Lowest level of a polyomino of 19 squares with repulsive walls

· · A B · ·
· · C D E F
G H I J K L
M N O P Q ·
R S · · · ·

In the union of these 19 unit squares, a particle has the energy ∫|∇ψ|² + ∮αψ², so that ∂ψ/∂n + αψ = 0 on the boundary. Here α = 1 on every wall. Bound the lowest eigenvalue λ, in the continuum. Also bound s = ∫ψ² over the walls with α = 1, for the normalized ground state.

Bounds are rounded outwards (lower ones down, upper ones up). Gaps and the bounds on s come from the printed numbers.

A constant ψ gives λ ≤ (1×22)/19 = 22/19. Along a straight run of squares, the energy per unit probability is at least the lowest level of an interval with the same length and end coefficients.

direction | runs | length | α at the ends | level ≥
along x | AB, RS | 2 | 1, 1 | 0.7401
along x | CDEF | 4 | 1, 1 | 0.2899
along x | GHIJKL | 6 | 1, 1 | 0.1579
along x | MNOPQ | 5 | 1, 1 | 0.2087
along y | ACIO, BDJP | 4 | 1, 1 | 0.2899
along y | EKQ, GMR, HNS | 3 | 1, 1 | 0.4340
along y | FL | 2 | 1, 1 | 0.7401

No square's two runs are cheaper than I's, so slicing gives λ ≥ 0.4478.

From above, try a piecewise bilinear ψ with these corner values:

 ·  ·  4  7  4  ·  ·
 ·  ·  8 14 11  8  4
 4  7 13 19 18 13  7
 6 12 16 19 17 10  4
 6 10 10 11 10  5  ·
 3  5  3  ·  ·  ·  ·

Summed over A to S, ∫|∇ψ|² = (312 + 348 + 366 + 244 + 316 + 250 + 204 + 250 + 144 + 16 + 244 + 270 + 160 + 136 + 322 + 352 + 436 + 154 + 226)/6 = 2375/3 and ∫ψ² = (2604 + 3090 + 6744 + 8770 + 5782 + 2428 + 1992 + 5308 + 10170 + 11998 + 7690 + 2736 + 2680 + 5248 + 7216 + 7486 + 4186 + 1372 + 1876)/36 = 24844/9. The integral of ψ² is 1147 where α = 1. So λ ≤ 4362/6211 ≤ 0.7024.

Hersch's method gives each shared edge its own number p, and adds p∫ψ² over that edge to the energy on one side and −p∫ψ² on the other, which changes nothing in total. Each square then separates into intervals with these Robin coefficients at their ends (α at walls), and λ is at least the lowest square's level. The table gives each interval's two coefficients and its ground state, with rounded constants and coordinates measured within the square, and adds up the exact levels, each rounded down.

square | x ends: ground state | y ends: ground state | level ≥
A | (1, −0.115): cos(0.767x − 0.92) | (−0.456, 1): sin(0.273(1−y) + 0.27) | 0.5890 + 0.0744 = 0.6634
B | (0.115, 1): cos(0.939x − 0.12) | (−0.622, 1): sinh(0.466(1−y) + 0.50) | 0.8813 − 0.2171 = 0.6642
C | (1, −0.102): cos(0.779x − 0.91) | (−0.271, 0.456): sin(0.241(1−y) + 0.49) | 0.6066 + 0.0578 = 0.6644
D | (0.102, 0.255): cos(0.584x − 0.17) | (−0.153, 0.622): cos(0.568y + 0.26) | 0.3414 + 0.3223 = 0.6637
E | (−0.255, 0.465): sin(0.292(1−x) + 0.56) | (−0.123, 1): cos(0.760y + 0.16) | 0.0854 + 0.5781 = 0.6635
F | (−0.465, 1): sin(0.244(1−x) + 0.24) | (−0.103, 1): cos(0.778y + 0.13) | 0.0593 + 0.6052 = 0.6645
G | (1, −0.464): sin(0.247x + 0.24) | (−0.105, 1): cos(0.776y + 0.13) | 0.0610 + 0.6025 = 0.6635
H | (0.464, −0.397): sinh(0.339x + 0.93) | (0.031, 1): cos(0.883y − 0.035) | −0.1147 + 0.7791 = 0.6644
I | (0.397, −0.077): cos(0.511x − 0.66) | (0.149, 0.271): cos(0.634y − 0.23) | 0.2610 + 0.4024 = 0.6634
J | (0.077, 0.218): cos(0.532x − 0.14) | (0.242, 0.153): cos(0.617y − 0.37) | 0.2833 + 0.3805 = 0.6638
K | (−0.218, 0.614): cos(0.481x + 0.43) | (0.336, 0.123): cos(0.657y − 0.47) | 0.2311 + 0.4322 = 0.6633
L | (−0.614, 1): sinh(0.450(1−x) + 0.48) | (1, 0.103): cos(0.931y − 0.82) | −0.2024 + 0.8671 = 0.6647
M | (1, −0.356): sin(0.486x + 0.45) | (0.352, 0.105): cos(0.653y − 0.49) | 0.2364 + 0.4269 = 0.6633
N | (0.356, −0.151): cos(0.376x − 0.76) | (0.694, −0.031): cos(0.722y − 0.77) | 0.1414 + 0.5219 = 0.6633
O | (0.151, −0.021): cos(0.349x − 0.41) | (1, −0.149): cos(0.736y − 0.94) | 0.1215 + 0.5423 = 0.6638
P | (0.021, 0.251): cos(0.504x − 0.042) | (1, −0.242): sin(0.640y + 0.57) | 0.2538 + 0.4095 = 0.6633
Q | (−0.251, 1): sin(0.630(1−x) + 0.56) | (1, −0.336): sin(0.517y + 0.48) | 0.3963 + 0.2676 = 0.6639
R | (1, −0.234): sin(0.649x + 0.58) | (1, −0.352): sin(0.493y + 0.46) | 0.4212 + 0.2427 = 0.6639
S | (0.234, 1): cos(1.01x − 0.23) | (1, −0.694): sinh(0.594y + 0.68) | 1.0178 − 0.3529 = 0.6649

Hence λ ≥ 0.6633, set by K, M, N and P. Subdividing tightens this. Each row below uses the optimal p on its grid for the lower bound, and Rayleigh–Ritz with piecewise biquadratic functions for the upper one. Graded parts grow as 1:3:5:… from both ends.

parts per side | numbers p | functions | lower | upper | gap/upper | time
1 | 27 | 99 | 0.6638 | 0.6698 | 0.90% | 10 ms
2 equal | 130 | 349 | 0.6673 | 0.6693 | 0.30% | 20 ms
4 graded | 564 | 1305 | 0.66851 | 0.66915 | 0.096% | 40 ms
8 graded | 2344 | 5041 | 0.66895 | 0.66913 | 0.027% | 0.2 s
16 graded | 9552 | 19809 | 0.669082 | 0.669126 | 0.0066% | 0.8 s

If α = 1 is changed to β, the old ground state shows that the new level is at most 0.669126 + (β − 1)s.

β | lower | upper | hence
0.5 | 0.42594 | 0.42597 | s ≤ 0.487
0.9 | 0.62926 | 0.62933 | s ≤ 0.399
1.1 | 0.70552 | 0.70562 | s ≥ 0.363
1.5 | 0.82542 | 0.82557 | s ≥ 0.312

The best biquadratic trial state has s = 0.381, with 24.6% along the bottom of OPQ, 13.2% along the left of AC, 11.1% along the top of EF, 10.9% along the top of GH and 40.2% along the other eight.